Periodic minorants for the fluxonium potential φ² − 16 cos φ + 1.6 cos 2φ

A Josephson junction shunted by an inductor, at zero flux, has H = 4n² + V in units of its charging energy, with V = φ² − 16 cos φ + 1.6 cos 2φ. Here n = −i d/dφ, and φ runs over the whole line. Bound the two lowest levels, E₀ and E₁.

Bounds, including those on π² and E₁ − E₀, are rounded outwards (lower ones down, upper ones up). Gaps come from the printed numbers.

Replacing the cosines by −17.6 leaves an oscillator of frequency 4, so E₀ ≥ −15.60 and E₁ ≥ −11.60. To do better, take a whole number M, put z = cos(φ/M), and keep the first J of the positive terms in φ² = M²[2(1 − z) + (1/3)(1 − z)² + (4/45)(1 − z)³ + …], for |φ| ≤ πM. Neumann cuts at ±πM only lower the levels, so in each parity the lesser of the inner level and the least V outside is a lower bound. With M = 2, V > 21.6 outside, as π² > 9.8, and J = 1 gives V ≥ 12.8z⁴ − 44.8z² − 8z + 25.6 inside. The inner problem's lowest even and odd states ψ have the sign of a factor G, so μₜ = ∫zᵗGψ dφ are moments of a positive measure (Handy and Bessis). Write (H − E)Gh(z) = GR, with primes for d/dz. Then ∫GRψ dφ = 0 is their recursion.
For E₀, with G = 1 and μ₀ = 1:
  R = (z² − 1)h″ + zh′ + (12.8z⁴ − 44.8z² − 8z + 25.6 − E)h
  12.8μₜ₊₄ − 44.8μₜ₊₂ − 8μₜ₊₁ + [0.2(5t² + 128) − E]μₜ − t(t − 1)μₜ₋₂ = 0
  μ₄ = (−128 + 5E + 40μ₁ + 224μ₂)/64
  μ₅ = (−133μ₁ + 5Eμ₁ + 40μ₂ + 224μ₃)/64
  μ₆ = (−876 + 35E + 280μ₁ + 1272μ₂ + 10Eμ₂ + 80μ₃)/128
At E = −9.7,
  h = z⁴ − 2z³ + 1.8z² − 0.78z + 0.154
  h′ = 4z³ − 6z² + 3.6z − 0.78
  h″ = 12z² − 12z + 3.6
  R = 12.8z⁸ − 25.6z⁷ − 21.76z⁶ + 71.616z⁵ − 11.3688z⁴ − 68.056z³ + 58.0808z² − 17.546z + 1.8362
R is positive for −1 < z < 1. As h > 0 too, the local energy E + R/h exceeds E, and E₀ > −9.7 (Barta).
For E₁, with G = sin(φ/4) and μ₀ = 1:
  R = (z² − 1)h″ + (2z + 1)h′ + (12.8z⁴ − 44.8z² − 8z + 25.85 − E)h
  12.8μₜ₊₄ − 44.8μₜ₊₂ − 8μₜ₊₁ + [0.05(20t² + 20t + 517) − E]μₜ + tμₜ₋₁ − t(t − 1)μₜ₋₂ = 0
  μ₄ = (−517 + 20E + 160μ₁ + 896μ₂)/256
  μ₅ = (−20 − 557μ₁ + 20Eμ₁ + 160μ₂ + 896μ₃)/256
  μ₆ = (−3539 + 140E + 1040μ₁ + 4998μ₂ + 40Eμ₂ + 320μ₃)/512
At E = 0.23,
  h = z⁶ − 0.5z⁵ + 0.5z⁴ + 0.3z² − 0.08z + 0.035
  h′ = 6z⁵ − 2.5z⁴ + 2z³ + 0.6z − 0.08
  h″ = 30z⁴ − 10z³ + 6z² + 0.6
  R = 12.8z¹⁰ − 6.4z⁹ − 38.4z⁸ + 14.4z⁷ + 53.06z⁶ − 26.834z⁵ − 22.682z⁴ + 13.184z³ + 2.558z² − 1.8896z + 0.2167
R is positive for −1 < z < 1, with minimum 0.0043 at z ≈ 0.215. Also h > 0, so E₁ > 0.23.

The table has the best bounds found for other M and J too, each with an exactly checked h. Diagonalization guides the choice of M, E and the highest moment, and the times leave out the lower orders run first. The gap is from E₀'s lower bound to its best upper bound, which is given below, relative to E₁ − E₀ ≈ 9.88.

M | J | highest moment in either parity | E₀ ≥ | E₁ ≥ | gap | seconds
2 | 1 | 16 | −9.492 | 0.349 | 0.0011 | 0.3
2 | 2 | 16 | −9.48197 | 0.3968 | 6.8×10⁻⁵ | 0.3
3 | 1 | 24 | −9.4859 | 0.378 | 4.7×10⁻⁴ | 0.7
3 | 3 | 32 | −9.4813108 | 0.401663 | 9.6×10⁻⁷ | 1
4 | 4 | 40 | −9.48130197 | 0.40173079 | 6.2×10⁻⁸ | 2
5 | 8 | 40 | −9.4813045 | 0.4017294 | 3.2×10⁻⁷ | 2

For M = 3 and J = 3 the potential is 51.2z⁶ − 76.8z⁴ − 64.8z³ + 34.2z² + 21.6z + 20.2. Moments up to z⁸, z¹², z¹⁶, z²⁰ and z²⁴ give E₀ ≥ −11.2, −9.514, −9.4846, −9.48141 and −9.4813108.

From above, a Gaussian of variance v, and φ times it, have the energies
  1/v + v − 16 exp(−0.5v) + 1.6 exp(−2v)
  3/v + 3v − 16(1 − v) exp(−0.5v) + 1.6(1 − 4v) exp(−2v)

oscillator states of each parity | v | E₀ ≤ | E₁ ≤
1 | 0.5 | −9.37 | 0.69
4 | 0.5 | −9.481282 | 0.401766
12 | 0.5 | −9.48130136 | 0.40173149
45 | 0.4 | −9.48130136 | 0.40173149

So the best bounds put the transition energy E₁ − E₀ in [9.88303215, 9.88303346].